# Aronszajn's intermediate Hamiltonians, which keep a few squares of a positive perturbation: 6 electrons in 5 orbitals of thioketene

Thioketene (C₂H₂S, SMILES C=C=S, with its heavy atoms numbered from the left). Bond lengths in Å: C1–C2 1.29; C2–S 1.56. We keep 6 electrons in 5 localized RHF/6-31G orbitals, and freeze the other 24. Filled in the mean field: 1 = σ(C2–S), 2 = π(C1–C2), 3 = p(S). Empty: 4 = π*(C1–C2), 5 = σ*(C2–S). The exchange integrals (pq|pq) listed below are rounded up, to keep the repulsion positive.

H = Σ h_pq E_pq + ½ Σ (pq|rs) (E_pq E_rs − δ_qr E_ps), where E_pq = a†_p↑ a_q↑ + a†_p↓ a_q↓. It is defined by these rounded integrals, in millihartree, with h_pq = h_qp and (pq|rs) = (qp|rs) = (rs|pq). Any others are zero.
h11 = −3152, h22 = −2097, h33 = −2088, h44 = −1864, h55 = −1951, h15 = −148, h23 = −188, h24 = 338, h34 = 45
(11|11) = 687, (11|22) = 369, (11|33) = 406, (11|44) = 413, (11|55) = 571, (22|22) = 467, (22|33) = 241, (22|44) = 458, (22|55) = 326, (33|33) = 442, (33|44) = 277, (33|55) = 407, (44|44) = 475, (44|55) = 372, (55|55) = 533
(12|12) = 22, (13|13) = 32, (14|14) = 29, (15|15) = 125, (23|23) = 13, (24|24) = 134, (25|25) = 12, (34|34) = 42, (35|35) = 24, (45|45) = 24
(11|15) = 75, (11|23) = 49, (11|24) = −128, (11|34) = −11, (22|15) = 83, (22|23) = 2, (22|34) = −67, (33|15) = −50, (33|23) = 19, (33|24) = −52, (33|34) = 58, (44|15) = 88, (44|23) = 8, (44|24) = −18, (44|34) = −59, (55|15) = 38, (55|23) = 37, (55|24) = −108, (55|34) = 13
(12|13) = 18, (12|14) = −23, (12|25) = 14, (12|35) = −1, (12|45) = −20, (13|14) = −15, (13|25) = 8, (13|35) = −19, (13|45) = −19, (14|25) = −17, (14|35) = −5, (14|45) = 23, (15|23) = 12, (15|24) = −43, (15|34) = −46, (23|24) = −39, (23|34) = 1, (24|34) = −8, (25|35) = 3, (25|45) = −15, (35|45) = 4

Proved bounds are rounded outwards, and the gaps between them come from the printed numbers. Means, estimates and other approximate numbers below are rounded one at a time, so a list of them can miss its exact total in the last digit, and one that shows as zero may just be small.

Let E be the lowest energy of 6 electrons in a singlet. The plan is to write H = B + V, where B's spectrum is known and V is positive, and then to keep just enough of V. We use the whole space to decide what to keep. But the proof needs V's action on only a few states, so it also works when there are infinitely many, provided that B has only finitely many levels, and no continuum, below E. Write n1 = E_11, T12 = E_12 + E_21 and so on.

## A trial state

H is small enough to diagonalize numerically, so we use the ground state and its energy to choose a short trial state, allowing up to nine configurations and 30 determinants in all. For an upper bound, mix these configurations, where |2↑↓20⟩ means a†_1↑ a†_1↓ a†_2↑ a†_3↓ a†_4↑ a†_4↓ acting on the vacuum, and so on:
φ1 = |22200⟩
φ2 = |20220⟩
φ3 = |02202⟩
φ4 = |↑2↑↓↓⟩ − |↑2↓↑↓⟩ − |↓2↑↓↑⟩ + |↓2↓↑↑⟩
φ5 = |↑↑2↓↓⟩ − 2|↑↓2↑↓⟩ + |↑↓2↓↑⟩ + |↓↑2↑↓⟩ − 2|↓↑2↓↑⟩ + |↓↓2↑↑⟩
φ6 = |2↑↓20⟩ − |2↓↑20⟩
φ7 = |22020⟩
φ8 = |22002⟩
φ9 = |00222⟩
The determinant |22200⟩ has the energy −2·3152 − 2·2097 − 2·2088 + 687 + 467 + 442 + 4·369 + 4·406 + 4·241 − 2·22 − 2·32 − 2·13 = −9148. By the Slater–Condon rules, the lower triangle of ⟨φi|H + 9148|φj⟩ is
φ1: 0
φ2: 134, 722
φ3: 125, 0, 2116
φ4: −174, 0, −146, 6126
φ5: −258, −138, −138, 450, 18258
φ6: 16, −130, 0, 132, 162, 1462
φ7: 42, 13, 0, −146, 0, −164, 1141
φ8: 24, 0, 32, 48, 0, 0, 24, 1181
φ9: 0, 125, 134, 0, −258, 0, 0, 0, 2836
Take ψ = 500 φ1 − 90 φ2 − 28 φ3 + 13 φ4 + 6 φ5 − 16 φ6 − 17 φ7 − 9 φ8 + 6 φ9. Then ⟨ψ|H + 9148|ψ⟩ = −10714280 and ⟨ψ|ψ⟩ = 260910, so E ≤ −9148 − 10714280/260910 ≤ −9189.0.

## Choosing the solvable part

Taking V to be the whole repulsion would leave a lowest energy of about −15216, which is far too low. So put only the repulsion of the density's fluctuation into V. That is ½ Σ (pq|rs) δE_pq δE_rs, with each δE measured from its mean in φ1, and an exact Cholesky factorization shows that it is a sum of squares. What it leaves of H is
−7256 − 675.5 n1 − 267 n2 − 186.5 n3 + 80 n4 + 298 n5 + 2.5 T15 − 65 T23 + 5.5 T24 + 30.5 T34
Squaring a_p ± a_q and its adjoint bounds each ±T_pq by n_p + n_q, by 4 − n_p − n_q, and so by 2. Use the first if φ1 has fewer than two electrons in p and q, the second if it has more, and otherwise 2. Putting those squares into V too leaves
B = −7593 − 675.5 n1 − 202 n2 − 121.5 n3 + 80 n4 + 298 n5

From here on, measure energies from −9148, so that the upper bound from ψ is −41.0. With the occupations written in a row, the lowest of B's 50 singlet levels are
−443 for 22200, −241.5 for 22110, −161 for 21210, −40 for 22020, −23.5 for 22101, 40.5 for 21120
Each square that we keep will have rank one, so adding it to B can lift only one level past a given energy. So a tight bound needs a square for each level of B below E. If no level lies between E and the energy of ψ, that is three squares.

## Keeping one square

Since V = H − B is positive, the Cauchy–Schwarz inequality gives V ≥ V|ψ⟩⟨ψ|V/⟨ψ|V|ψ⟩. More generally, for several states u,
V ≥ Σ V|u_j⟩ (S⁻¹)_jk ⟨u_k|V, with S_jk = ⟨u_j|V|u_k⟩,
because the difference is (1 − R)† V (1 − R), for R = Σ |u_j⟩ (S⁻¹)_jk ⟨u_k|V. Call B plus the right-hand side H′. It acts on each u just as H does, so it is best to start with a good trial state.
For the normalized ψ, V has a mean of about 371, and Vψ has a length of about 410, with 92% of its weight on 22200 and 4.3% on 02202, leaving out any smaller parts.

The lowest levels of H′ are now about −241.6, −161.2 and −42.5. In its lowest state, the part of V that has been left out has a mean of about 672.2.

## The second square

Let w be the lowest state of H′, normalized, and V′ the part of V that is left out. Adding a state χ to the u raises the energy of w by ⟨χ|V′|w⟩²/⟨χ|V′|χ⟩, but the lowest level can't rise past the present second one. For each new square, we evaluate that formula for every configuration of up to six determinants that the u don't already span. The leading candidates are those in the top three, either by that formula or by their weight in w. Here are the leading candidates out of 50 configurations, with computed values.

|22200⟩: weight 0.001 in w, raises its energy by 1.3, new lowest level −241.1
|22↑↓0⟩ − |22↓↑0⟩: weight 0.999 in w, raises its energy by 672.1, new lowest level −162.0
|22020⟩: weight 0.000 in w, raises its energy by 23.1, new lowest level −238.3
|20220⟩: weight 0.000 in w, raises its energy by 4.5, new lowest level −240.0
|↑2↓↑↓⟩ − |↑2↓↓↑⟩ − |↓2↑↑↓⟩ + |↓2↑↓↑⟩: weight 0.000 in w, raises its energy by 25.4, new lowest level −226.8

Take χ1 = |22↑↓0⟩ − |22↓↑0⟩. For the normalized χ1, V has a mean of about 673, and Vχ1 has a length of about 741, with 82% of its weight on 22110, 5.3% on 12111, 4.9% on 22020 and 2.8% on 02112, leaving out any smaller parts.

The lowest levels of H′ are now about −162.0, −56.2 and −42.2. In its lowest state, the part of V that has been left out has a mean of about 627.9.

## The third square

|22200⟩: weight 0.002 in w, raises its energy by 1.8, new lowest level −161.4
|22020⟩: weight 0.000 in w, raises its energy by 0.1, new lowest level −162.0
|2↑2↓0⟩ − |2↓2↑0⟩: weight 0.985 in w, raises its energy by 627.5, new lowest level −56.7
|↑022↓⟩ − |↓022↑⟩: weight 0.000 in w, raises its energy by 6.1, new lowest level −158.4
|0↑2↓2⟩ − |0↓2↑2⟩: weight 0.000 in w, raises its energy by 19.0, new lowest level −148.9

Take χ2 = |2↑2↓0⟩ − |2↓2↑0⟩. For the normalized χ2, V has a mean of about 643, and Vχ2 has a length of about 672, with 92% of its weight on 21210 and 3.5% on 01212, leaving out any smaller parts.

The lowest levels of H′ are now about −56.7, −42.7 and −23.5. In its lowest state, the part of V that has been left out has a mean of about 978.4.

## The fourth square

|22200⟩: weight 0.016 in w, raises its energy by 46.0, new lowest level −46.2
|22020⟩: weight 0.868 in w, raises its energy by 976.7, new lowest level −43.1
|2↑↓20⟩ − |2↓↑20⟩: weight 0.001 in w, raises its energy by 13.3, new lowest level −55.2
|↑202↓⟩ − |↓202↑⟩: weight 0.000 in w, raises its energy by 69.9, new lowest level −43.9

Take χ3 = |22020⟩. For the normalized χ3, V has a mean of about 1181, and Vχ3 has a length of about 1253, with 89% of its weight on 22020, 6.9% on 12021 and 1.7% on 22110, leaving out any smaller parts.

The lowest levels of H′ are now about −43.1, −23.5 and 36.1. In its lowest state, the part of V that has been left out has a mean of about 1.9.
The lowest level is now within about 12% of the upper bound, which is our rule for stopping.

## Proving the bound

Completing squares in two different orders shows that the number of levels of H′ below L is the number of levels of B below L, less the number of negative eigenvalues of the Weinstein–Aronszajn matrix
W_jk = S_jk + ⟨u_j|V (B − L)⁻¹ V|u_k⟩.
Take L = −43.1, which has three levels of B below it. With the states as written, and not normalized, the lower triangle of W is about
ψ: −175034
χ1: −32499, 14279
χ2: −25891, −802, −5649
χ3: 78694, −87816, −582, 451256
Gaussian elimination in exact arithmetic, on the unrounded matrix, gives pivots of about −175034, 20314, −2609 and −5471, of which three are negative. So H′ has no level below L, and E ≥ −9148 − 43.1 = −9191.1.

## Result

So −9191.1 ≤ E ≤ −9189.0 is proved for this Hamiltonian. The window is 2.1 millihartree wide, against the 41 by which the upper bound lies below the mean-field determinant. Diagonalizing in floating point gives E ≈ −9190.2, which isn't part of the proof.

# The same method for two N–H σ bonds of nitrosamine with its N1–H5 bond stretched to 2.00 Å

Nitrosamine (H₂N₂O, SMILES NN=O, with its heavy atoms numbered from the left), with its N1–H5 bond stretched from 1.01 to 2.00 Å. Bond lengths in Å: N1–H4 1.02. We keep 4 electrons in 4 localized RHF/6-31G* orbitals, and freeze the other 20. Filled in the mean field: 1 = σ(N1–H4), 2 = σ(N1–H5). Empty: 3 = σ*(N1–H5), 4 = σ*(N1–H4). The exchange integrals (pq|pq) listed below are rounded up, to keep the repulsion positive.

H = Σ h_pq E_pq + ½ Σ (pq|rs) (E_pq E_rs − δ_qr E_ps), where E_pq = a†_p↑ a_q↑ + a†_p↓ a_q↓. It is defined by these rounded integrals, in units of 5 millihartree, with h_pq = h_qp and (pq|rs) = (qp|rs) = (rs|pq). Any others are zero.
h11 = −520, h22 = −377, h33 = −302, h44 = −277, h12 = 8, h13 = −22, h14 = −48, h23 = −70, h24 = 12, h34 = −2
(11|11) = 145, (11|22) = 95, (11|33) = 78, (11|44) = 128, (22|22) = 96, (22|33) = 92, (22|44) = 84, (33|33) = 106, (33|44) = 66, (44|44) = 132
(12|12) = 17, (13|13) = 8, (14|14) = 26, (23|23) = 33, (24|24) = 11, (34|34) = 4
(11|12) = −14, (11|13) = 6, (11|14) = 21, (11|23) = 32, (11|24) = −1, (11|34) = −3, (22|12) = 6, (22|13) = 7, (22|14) = 11, (22|23) = 14, (22|24) = −8, (22|34) = −4, (33|12) = 11, (33|13) = 4, (33|14) = 12, (33|23) = −5, (33|24) = −9, (33|34) = −2, (44|12) = −19, (44|13) = 2, (44|14) = 5, (44|23) = 27, (44|24) = 6, (44|34) = −3
(12|13) = 8, (12|14) = 3, (12|23) = −2, (12|24) = −5, (12|34) = 1, (13|14) = 4, (13|23) = 8, (13|24) = −1, (13|34) = 1, (14|23) = 9, (14|24) = −12, (14|34) = −3, (23|24) = −3, (23|34) = −5, (24|34) = 4

Let E be the lowest energy of 4 electrons in a singlet.

## A trial state

H is small enough to diagonalize numerically, so we use the ground state and its energy to choose a short trial state, allowing up to nine configurations and 30 determinants in all. For an upper bound, mix these configurations, where |↑↓20⟩ means a†_1↑ a†_2↓ a†_3↑ a†_3↓ acting on the vacuum, and so on:
φ1 = |2200⟩
φ2 = |2020⟩
φ3 = |0202⟩
φ4 = |↑↓20⟩ − |↓↑20⟩
φ5 = |↑↓02⟩ − |↓↑02⟩
φ6 = |2↑↓0⟩ − |2↓↑0⟩
φ7 = |↑↑↓↓⟩ − |↑↓↑↓⟩ − |↓↑↓↑⟩ + |↓↓↑↑⟩
φ8 = |2002⟩
φ9 = |0022⟩
The determinant |2200⟩ has the energy −2·520 − 2·377 + 145 + 96 + 4·95 − 2·17 = −1207. By the Slater–Condon rules, the lower triangle of ⟨φi|H + 1207|φj⟩ is
φ1: 0
φ2: 33, 110
φ3: 26, 0, 441
φ4: −16, 16, 0, 446
φ5: 24, 0, −24, 8, 774
φ6: 0, −38, 0, 2, 6, 158
φ7: 38, 34, 34, 2, 46, −8, 1252
φ8: 11, 4, 17, 0, −64, 8, 0, 350
φ9: 0, 26, 33, −24, 16, 0, 38, 8, 543
Take ψ = 200 φ1 − 58 φ2 − 12 φ3 + 9 φ4 − 7 φ5 − 12 φ6 − 4 φ7 − 6 φ8 + 4 φ9. Then ⟨ψ|H + 1207|ψ⟩ = −602540 and ⟨ψ|ψ⟩ = 44172, so E ≤ −1207 − 602540/44172 ≤ −1220.64.

## Choosing the solvable part

Taking V to be the whole repulsion would leave a lowest energy of about −1902, which is far too low. So put only the repulsion of the density's fluctuation into V. That is ½ Σ (pq|rs) δE_pq δE_rs, with each δE measured from its mean in φ1, and an exact Cholesky factorization shows that it is a sum of squares. What it leaves of H is
−862 − 138 n1 − 73.5 n2 − 37.5 n3 + 60.5 n4 − 2 T12 + 1.5 T13 + 5 T14 + 11.5 T23 − 4 T24 − 14 T34
Squaring a_p ± a_q and its adjoint bounds each ±T_pq by n_p + n_q, by 4 − n_p − n_q, and so by 2. Use the first if φ1 has fewer than two electrons in p and q, the second if it has more, and otherwise 2. Putting those squares into V too leaves
B = −914 − 136 n1 − 71.5 n2 − 51.5 n3 + 46.5 n4

From here on, measure energies from −1207, so that the upper bound from ψ is −13.64. With the occupations written in a row, the lowest of B's 20 singlet levels are
−122 for 2200, −102 for 2110, −82 for 2020, −37.5 for 1210, −17.5 for 1120, −4 for 2101, 16 for 2011, 47 for 0220
Each square that we keep will have rank one, so adding it to B can lift only one level past a given energy. So a tight bound needs a square for each level of B below E. If no level lies between E and the energy of ψ, that is five squares.

## Keeping one square

For the normalized ψ, V has a mean of about 102.3, and Vψ has a length of about 107.0, with 93% of its weight on 2200, 3.2% on 2020 and 1.6% on 0202, leaving out any smaller parts.

The lowest levels of H′ are now about −102.13, −84.03 and −37.66. In its lowest state, the part of V that has been left out has a mean of about 179.70.

## The second square

Here are the leading candidates out of 20 configurations, with computed values.

|2200⟩: weight 0.008 in w, raises its energy by 5.34, new lowest level −101.62
|2↑↓0⟩ − |2↓↑0⟩: weight 0.991 in w, raises its energy by 179.34, new lowest level −84.66
|2020⟩: weight 0.000 in w, raises its energy by 2.16, new lowest level −101.96
|0↑↓2⟩ − |0↓↑2⟩: weight 0.000 in w, raises its energy by 2.66, new lowest level −100.62

Take χ1 = |2↑↓0⟩ − |2↓↑0⟩. For the normalized χ1, V has a mean of about 181.0, and Vχ1 has a length of about 188.8, with 92% of its weight on 2110, 2.0% on 2020 and 1.9% on 0112, leaving out any smaller parts.

The lowest levels of H′ are now about −84.66, −37.73 and −17.51. In its lowest state, the part of V that has been left out has a mean of about 194.59.

## The third square

|2200⟩: weight 0.084 in w, raises its energy by 170.44, new lowest level −37.82
|2020⟩: weight 0.891 in w, raises its energy by 194.38, new lowest level −37.82
|20↑↓⟩ − |20↓↑⟩: weight 0.000 in w, raises its energy by 2.83, new lowest level −83.63
|↑2↓0⟩ − |↓2↑0⟩: weight 0.000 in w, raises its energy by 0.02, new lowest level −84.66

Take χ2 = |2020⟩. For the normalized χ2, V has a mean of about 192.0, and Vχ2 has a length of about 201.5, with 91% of its weight on 2020, 2.7% on 2200, 1.8% on 2110 and 1.7% on 0022, leaving out any smaller parts.

The lowest levels of H′ are now about −37.82, −17.99 and −15.17. In its lowest state, the part of V that has been left out has a mean of about 173.41.

## The fourth square

|2200⟩: weight 0.010 in w, raises its energy by 5.57, new lowest level −36.91
|2↑0↓⟩ − |2↓0↑⟩: weight 0.000 in w, raises its energy by 0.11, new lowest level −37.80
|↑2↓0⟩ − |↓2↑0⟩: weight 0.987 in w, raises its energy by 173.32, new lowest level −19.23
|↑↓20⟩ − |↓↑20⟩: weight 0.000 in w, raises its energy by 9.67, new lowest level −37.10

Take χ3 = |↑2↓0⟩ − |↓2↑0⟩. For the normalized χ3, V has a mean of about 174.5, and Vχ3 has a length of about 182.3, with 92% of its weight on 1210 and 6.1% on 1120, leaving out any smaller parts.

The lowest levels of H′ are now about −19.23, −15.22 and −7.01. In its lowest state, the part of V that has been left out has a mean of about 202.75.

## The fifth square

|2200⟩: weight 0.008 in w, raises its energy by 65.92, new lowest level −15.46
|2↑0↓⟩ − |2↓0↑⟩: weight 0.003 in w, raises its energy by 0.48, new lowest level −19.20
|↑↓20⟩ − |↓↑20⟩: weight 0.899 in w, raises its energy by 202.09, new lowest level −15.40
|0220⟩: weight 0.000 in w, raises its energy by 4.13, new lowest level −18.64

Take χ4 = |↑↓20⟩ − |↓↑20⟩. For the normalized χ4, V has a mean of about 240.5, and Vχ4 has a length of about 250.6, with 92% of its weight on 1120, 3.2% on 1210 and 2.5% on 0220, leaving out any smaller parts.

The lowest levels of H′ are now about −15.40, −7.02 and 12.97. In its lowest state, the part of V that has been left out has a mean of about 13.08.

## The sixth square

|2200⟩: weight 0.809 in w, raises its energy by 0.04, new lowest level −15.39
|2↑0↓⟩ − |2↓0↑⟩: weight 0.044 in w, raises its energy by 7.52, new lowest level −15.00
|20↑↓⟩ − |20↓↑⟩: weight 0.014 in w, raises its energy by 3.21, new lowest level −14.93
|0220⟩: weight 0.010 in w, raises its energy by 2.86, new lowest level −14.91

Take χ5 = |0220⟩. For the normalized χ5, V has a mean of about 306.0, and Vχ5 has a length of about 310.2, with 97% of its weight on 0220 and 1.6% on 1120, leaving out any smaller parts.

The lowest levels of H′ are now about −14.91, −7.00 and 13.05. In its lowest state, the part of V that has been left out has a mean of about 11.39.
The lowest level is now within about 12% of the upper bound, which is our rule for stopping.

## Proving the bound

Take L = −14.91, which has five levels of B below it. With the states as written, and not normalized, the lower triangle of W is about
ψ: 3013.9
χ1: −1513.0, −319.06
χ2: −157.04, 160.26, −397.86
χ3: −4536.5, −110.27, −318.26, −3899.1
χ4: 2744.5, −204.36, −1507.7, −8967.9, −44303
χ5: 6775.3, −74.520, −125.13, −964.23, −4861.1, 1209.4
Gaussian elimination in exact arithmetic, on the unrounded matrix, gives pivots of about 3014, −1079, −400, −4092, −35123 and −2.5, of which five are negative. So H′ has no level below L, and E ≥ −1207 − 14.91 = −1221.91.

## Result

So −1221.91 ≤ E ≤ −1220.64 is proved for this Hamiltonian. The window is 1.27 wide (about 6.4 millihartree), against the 13.64 by which the upper bound lies below the mean-field determinant. Diagonalizing in floating point gives E ≈ −1221.00, which isn't part of the proof.

# The same method for 6 electrons in 5 orbitals of 1,2,4-triazole with its C3–H7 bond stretched to 1.20 Å

1,2,4-triazole (C₂H₃N₃, SMILES c1nc[nH]n1, with its heavy atoms numbered from the left), with its C3–H7 bond stretched from 1.07 to 1.20 Å. Bond lengths in Å: N2–C3 1.31; C3–N4 1.35. We keep 6 electrons in 5 localized RHF/6-31G orbitals, and freeze the other 30. Filled in the mean field: 1 = π(C3–N4), 2 = σ(C3–H7), 3 = π(N2–C3). Empty: 4 = σ*(C3–H7), 5 = π*(N2–C3–N4). The exchange integrals (pq|pq) listed below are rounded up, to keep the repulsion positive.

H = Σ h_pq E_pq + ½ Σ (pq|rs) (E_pq E_rs − δ_qr E_ps), where E_pq = a†_p↑ a_q↑ + a†_p↓ a_q↓. It is defined by these rounded integrals, in millihartree, with h_pq = h_qp and (pq|rs) = (qp|rs) = (rs|pq). Any others are zero.
h11 = −2204, h22 = −2573, h33 = −2135, h44 = −1785, h55 = −1959, h13 = −176, h15 = 66, h24 = −251, h35 = 169
(11|11) = 557, (11|22) = 289, (11|33) = 278, (11|44) = 283, (11|55) = 381, (22|22) = 663, (22|33) = 318, (22|44) = 625, (22|55) = 395, (33|33) = 480, (33|44) = 313, (33|55) = 425, (44|44) = 641, (44|55) = 386, (55|55) = 468
(12|12) = 6, (13|13) = 17, (14|14) = 4, (15|15) = 76, (23|23) = 12, (24|24) = 162, (25|25) = 29, (34|34) = 8, (35|35) = 108, (45|45) = 20
(11|13) = 12, (11|15) = 102, (11|24) = 55, (11|35) = −45, (22|13) = 47, (22|15) = −54, (22|24) = 22, (22|35) = −86, (33|13) = −1, (33|15) = −53, (33|24) = 65, (33|35) = 62, (44|13) = 44, (44|15) = −52, (44|24) = −10, (44|35) = −80, (55|13) = 24, (55|15) = −27, (55|24) = 95, (55|35) = −16
(12|14) = 4, (12|23) = 7, (12|25) = −12, (12|34) = 5, (12|45) = −9, (13|15) = −13, (13|24) = 16, (13|35) = −34, (14|23) = 5, (14|25) = −8, (14|34) = 4, (14|45) = −7, (15|24) = −20, (15|35) = 3, (23|25) = −18, (23|34) = 8, (23|45) = −13, (24|35) = −31, (25|34) = −13, (25|45) = 21, (34|45) = −11

Let E be the lowest energy of 6 electrons in a singlet.

## A trial state

H is small enough to diagonalize numerically, so we use the ground state and its energy to choose a short trial state, allowing up to nine configurations and 30 determinants in all. For an upper bound, mix these configurations, where |22↑0↓⟩ means a†_1↑ a†_1↓ a†_2↑ a†_2↓ a†_3↑ a†_5↓ acting on the vacuum, and so on:
φ1 = |22200⟩
φ2 = |20220⟩
φ3 = |22002⟩
φ4 = |02202⟩
φ5 = |2↑↓↑↓⟩ − |2↑↓↓↑⟩ − |2↓↑↑↓⟩ + |2↓↑↓↑⟩
φ6 = |↑↑2↓↓⟩ − 2|↑↓2↑↓⟩ + |↑↓2↓↑⟩ + |↓↑2↑↓⟩ − 2|↓↑2↓↑⟩ + |↓↓2↑↑⟩
φ7 = |20202⟩
φ8 = |20022⟩
φ9 = |22↑0↓⟩ − |22↓0↑⟩
The determinant |22200⟩ has the energy −2·2204 − 2·2573 − 2·2135 + 557 + 663 + 480 + 4·289 + 4·278 + 4·318 − 2·6 − 2·17 − 2·12 = −8654. By the Slater–Condon rules, the lower triangle of ⟨φi|H + 8654|φj⟩ is
φ1: 0
φ2: 162, 1522
φ3: 108, 0, 908
φ4: 76, 0, 17, 1185
φ5: 88, 10, 10, 0, 4202
φ6: −120, −66, 0, −66, −402, 15888
φ7: 29, 20, 12, 6, −26, 54, 1497
φ8: 0, 108, 162, 0, 88, 0, 8, 2424
φ9: 0, 0, −156, 26, −84, −96, 36, 0, 1026
Take ψ = 200 φ1 − 21 φ2 − 24 φ3 − 12 φ4 − 4 φ5 + φ6 − 3 φ7 + 3 φ8 − 3 φ9. Then ⟨ψ|H + 8654|ψ⟩ = −1529387 and ⟨ψ|ψ⟩ = 41273, so E ≤ −8654 − 1529387/41273 ≤ −8691.0.

## Choosing the solvable part

Taking V to be the whole repulsion would leave a lowest energy of about −14185, which is far too low. So put only the repulsion of the density's fluctuation into V. That is ½ Σ (pq|rs) δE_pq δE_rs, with each δE measured from its mean in φ1, and an exact Cholesky factorization shows that it is a sum of squares. What it leaves of H is
−6940 − 286 n1 − 469 n2 − 295.5 n3 + 239.5 n4 + 92.5 n5 − 72.5 T13 + 45 T15 + 10.5 T24 + 29 T35
Squaring a_p ± a_q and its adjoint bounds each ±T_pq by n_p + n_q, by 4 − n_p − n_q, and so by 2. Use the first if φ1 has fewer than two electrons in p and q, the second if it has more, and otherwise 2. Putting those squares into V too leaves
B = −7399 − 213.5 n1 − 469 n2 − 223 n3 + 239.5 n4 + 92.5 n5

From here on, measure energies from −8654, so that the upper bound from ψ is −37.0. With the occupations written in a row, the lowest of B's 50 singlet levels are
−556 for 22200, −250 for 12201, −240.5 for 22101, −103 for 12210, −93.5 for 22110, 5.5 for 21201, 56 for 02202, 65.5 for 12102
Each square that we keep will have rank one, so adding it to B can lift only one level past a given energy. So a tight bound needs a square for each level of B below E. If no level lies between E and the energy of ψ, that is five squares.

## Keeping one square

For the normalized ψ, V has a mean of about 490, and Vψ has a length of about 521, with 96% of its weight on 22200 and 3.1% on 20220, leaving out any smaller parts.

The lowest levels of H′ are now about −250.0, −240.5 and −103.0. In its lowest state, the part of V that has been left out has a mean of about 786.3.

## The second square

Here are the leading candidates out of 50 configurations, with computed values.

|22200⟩: weight 0.000 in w, raises its energy by 0.8, new lowest level −249.8
|22↑0↓⟩ − |22↓0↑⟩: weight 0.000 in w, raises its energy by 4.3, new lowest level −250.0
|↑220↓⟩ − |↓220↑⟩: weight 1.000 in w, raises its energy by 786.3, new lowest level −240.6
|↑022↓⟩ − |↓022↑⟩: weight 0.000 in w, raises its energy by 29.4, new lowest level −240.5
|02202⟩: weight 0.000 in w, raises its energy by 29.9, new lowest level −243.9

Take χ1 = |↑220↓⟩ − |↓220↑⟩, which raises the energy of w the most, since we choose by that while the second level is below the upper bound. For the normalized χ1, V has a mean of about 787, and Vχ1 has a length of about 833, with 89% of its weight on 12201, 4.8% on 02202 and 3.8% on 10221, leaving out any smaller parts.

The lowest levels of H′ are now about −240.6, −103.0 and −93.5. In its lowest state, the part of V that has been left out has a mean of about 744.4.

## The third square

|22200⟩: weight 0.000 in w, raises its energy by 0.7, new lowest level −240.4
|22↑0↓⟩ − |22↓0↑⟩: weight 0.994 in w, raises its energy by 744.4, new lowest level −103.0
|22002⟩: weight 0.000 in w, raises its energy by 15.1, new lowest level −236.5
|20220⟩: weight 0.000 in w, raises its energy by 0.0, new lowest level −240.6
|20↑2↓⟩ − |20↓2↑⟩: weight 0.000 in w, raises its energy by 30.5, new lowest level −222.0

Take χ2 = |22↑0↓⟩ − |22↓0↑⟩. For the normalized χ2, V has a mean of about 754, and Vχ2 has a length of about 789, with 91% of its weight on 22101, 4.2% on 20121 and 2.0% on 22002, leaving out any smaller parts.

The lowest levels of H′ are now about −103.0, −93.5 and −38.7. In its lowest state, the part of V that has been left out has a mean of about 847.0.

## The fourth square

|22200⟩: weight 0.000 in w, raises its energy by 0.0, new lowest level −103.0
|22↑↓0⟩ − |22↓↑0⟩: weight 0.000 in w, raises its energy by 2.3, new lowest level −103.0
|↑22↓0⟩ − |↓22↑0⟩: weight 1.000 in w, raises its energy by 847.0, new lowest level −93.5
|↑20↓2⟩ − |↓20↑2⟩: weight 0.000 in w, raises its energy by 10.5, new lowest level −99.3
|022↑↓⟩ − |022↓↑⟩: weight 0.000 in w, raises its energy by 20.0, new lowest level −99.2

Take χ3 = |↑22↓0⟩ − |↓22↑0⟩. For the normalized χ3, V has a mean of about 847, and Vχ3 has a length of about 877, with 93% of its weight on 12210, 3.4% on 02211 and 1.5% on 12012, leaving out any smaller parts.

The lowest levels of H′ are now about −93.5, −38.7 and 5.5. In its lowest state, the part of V that has been left out has a mean of about 767.4.

## The fifth square

|22↑↓0⟩ − |22↓↑0⟩: weight 0.997 in w, raises its energy by 767.4, new lowest level −38.7
|220↑↓⟩ − |220↓↑⟩: weight 0.000 in w, raises its energy by 23.9, new lowest level −87.9
|2↑↓20⟩ − |2↓↑20⟩: weight 0.000 in w, raises its energy by 8.4, new lowest level −89.7
2|↑2↑↓↓⟩ − |↑2↓↑↓⟩ − |↑2↓↓↑⟩ − |↓2↑↑↓⟩ − |↓2↑↓↑⟩ + 2|↓2↓↑↑⟩: weight 0.000 in w, raises its energy by 1.1, new lowest level −93.3
|022↑↓⟩ − |022↓↑⟩: weight 0.000 in w, raises its energy by 0.3, new lowest level −93.5

Take χ4 = |22↑↓0⟩ − |22↓↑0⟩. For the normalized χ4, V has a mean of about 772, and Vχ4 has a length of about 799, with 93% of its weight on 22110 and 3.7% on 22011, leaving out any smaller parts.

The lowest levels of H′ are now about −38.7, 5.5 and 27.0. In its lowest state, the part of V that has been left out has a mean of about 5.7.
The lowest level is now within about 12% of the upper bound, which is our rule for stopping.

## Proving the bound

Take L = −38.8, which has five levels of B below it. With the states as written, and not normalized, the lower triangle of W is about
ψ: −10905
χ1: −5340, −3478
χ2: −2407, −879, −3781
χ3: 0, 0, 0, −20408
χ4: 0, 0, 0, −2271, −20025
Gaussian elimination in exact arithmetic, on the unrounded matrix, gives pivots of about −10905, −863, −3146, −20408 and −19772, of which five are negative. So H′ has no level below L, and E ≥ −8654 − 38.8 = −8692.8.

## Result

So −8692.8 ≤ E ≤ −8691.0 is proved for this Hamiltonian. The window is 1.8 millihartree wide, against the 37 by which the upper bound lies below the mean-field determinant. Diagonalizing in floating point gives E ≈ −8691.6, which isn't part of the proof.